Thermal correlation of the spin-½ XYZ model on the Lieb lattice with two types of bond at T = 25

The infinite Lieb lattice has sites A, B and C in each cell (x,y). With a bare letter meaning cell 0, the bonds of type 1 are the translates of A–B and A–C; those of type 2 are the translates of A–B(−1,0) and A–C(0,−1). Each site has Pauli matrices X, Y, Z, and H is the sum of −XᵢXⱼ − 2 YᵢYⱼ − 4 ZᵢZⱼ over bonds of type 1 and −(1/4) XᵢXⱼ − (1/2) YᵢYⱼ − ZᵢZⱼ over bonds of type 2. Bound ⟨Z₁Z₂⟩, where spin 1 is on A and spin 2 is on B, in any equilibrium state at temperature T = 25 that has all of H's symmetries.

Bounds are rounded outwards (lower ones down, upper ones up), unless marked "about". Gaps come from the printed numbers.

In equilibrium no local operator a can lower the free energy, which gives the energy–entropy balance ⟨a†[H,a]⟩/T ≥ ⟨a†a⟩ ln(⟨a†a⟩/⟨aa†⟩). The right side is convex, and so at least its tangent (1 + t)⟨a†a⟩ − c⟨aa†⟩ whenever c ≥ eᵗ.

Number the nearby sites 3 = C, 4 = B(−1,0), 5 = C(0,−1), 6 = A(1,0). Then [H, X₁] = 4iZ₁Y₂ − 8iY₁Z₂ + 4iZ₁Y₃ − 8iY₁Z₃ + iZ₁Y₄ − 2iY₁Z₄ + iZ₁Y₅ − 2iY₁Z₅ and [H, Z₁] = 2iY₁X₂ − 4iX₁Y₂ + 2iY₁X₃ − 4iX₁Y₃ + (1/2)iY₁X₄ − iX₁Y₄ + (1/2)iY₁X₅ − iX₁Y₅, and so on. Symmetry, with complex conjugation, reduces the averages needed below to m₁ = ⟨Z₁Z₂⟩, m₂ = ⟨X₁X₂⟩, m₃ = ⟨Y₁Y₂⟩, m₄ = ⟨Y₁Y₄⟩, m₅ = ⟨Z₁Z₄⟩, m₆ = ⟨Z₁Z₆⟩, m₇ = ⟨X₁X₄⟩ and m₈ = ⟨Y₁Y₆⟩. Each inequality is scaled to whole numbers.

For a lower bound:
a = −iY₂ − Z₁X₂ has ⟨a†a⟩ = 2 − 2m₁, ⟨aa†⟩ = 2 + 2m₁ and ⟨a†[H,a]⟩ = −16 + 16m₁ + 6m₂ + 8m₃ + 3m₄ + 4m₅ − 4m₆ + (3/2)m₇, and with t = −1/8, c = 23/26 gives −807 + 5407m₁ + 312m₂ + 416m₃ + 156m₄ + 208m₅ − 208m₆ + 78m₇ ≥ 0.
a = X₂ + iY₁Z₂ has ⟨a†a⟩ = 2 + 2m₃, ⟨aa†⟩ = 2 − 2m₃ and ⟨a†[H,a]⟩ = 8 + 24m₁ − 14m₂ + 8m₃ + 2m₄ + 6m₅ + (3/2)m₇ + 2m₈, and with t = 1/4, c = 9/7 gives 137 + 336m₁ − 196m₂ − 1663m₃ + 28m₄ + 84m₅ + 21m₇ + 28m₈ ≥ 0.
The positive operator (1 − Z₂Z₆)(1 + Z₁Z₆) gives 1 − m₁ − m₅ + m₆ ≥ 0.
Added with weights 4, 1, 729, these make −2362 + 21235m₁ + 1052m₂ + m₃ + 652m₄ + 187m₅ − 103m₆ + 333m₇ + 28m₈ ≥ 0. As no m exceeds 1 in size, m₁ ≥ 6/21235, about 0.0003.

For an upper bound:
a = −iY₂ + Z₁X₂ has ⟨a†a⟩ = 2 + 2m₁, ⟨aa†⟩ = 2 − 2m₁ and ⟨a†[H,a]⟩ = 16 + 16m₁ + 6m₂ + 3m₄ + 4m₅ + 4m₆ + (3/2)m₇, and with t = 1/2, c = 5/3 gives 146 − 854m₁ + 36m₂ + 18m₄ + 24m₅ + 24m₆ + 9m₇ ≥ 0.
As no m exceeds 1 in size, m₁ ≤ 257/854, about 0.301.

Imposing this for every a on k connected sites, at 12 equally spaced t up to ±0.55, with stationarity and positive density matrices on k + 1 sites, is a semidefinite program. Gaps are relative to a 14-site cluster's uncertified 0.16.
k | shapes of k sites | unknown averages | m₁ ≥ | m₁ ≤ | gap | time
1 | 2 | 6 | −0.503 | 1.000 | 939% | 0.1 s
2 | 2 | 21 | 0.126 | 0.186 | 38% | 0.2 s
3 | 5 | 207 | 0.145 | 0.164 | 12% | 8 s

At k = 3, the range is [−0.930, 0.992] without the balance inequalities, [0.145, 0.214] with only the negative t, [0.124, 0.164] with only the positive t, and [0.142, 0.166] with four t up to ±0.45. Leaving out stationarity changes neither end by as much as 0.001. At other temperatures, with the t spaced to suit, it is [0.039, 0.041] at T = 100, [0.076, 0.081] at T = 50, [0.256, 0.330] at T = 25/2 and [0.395, 0.618] at T = 25/4.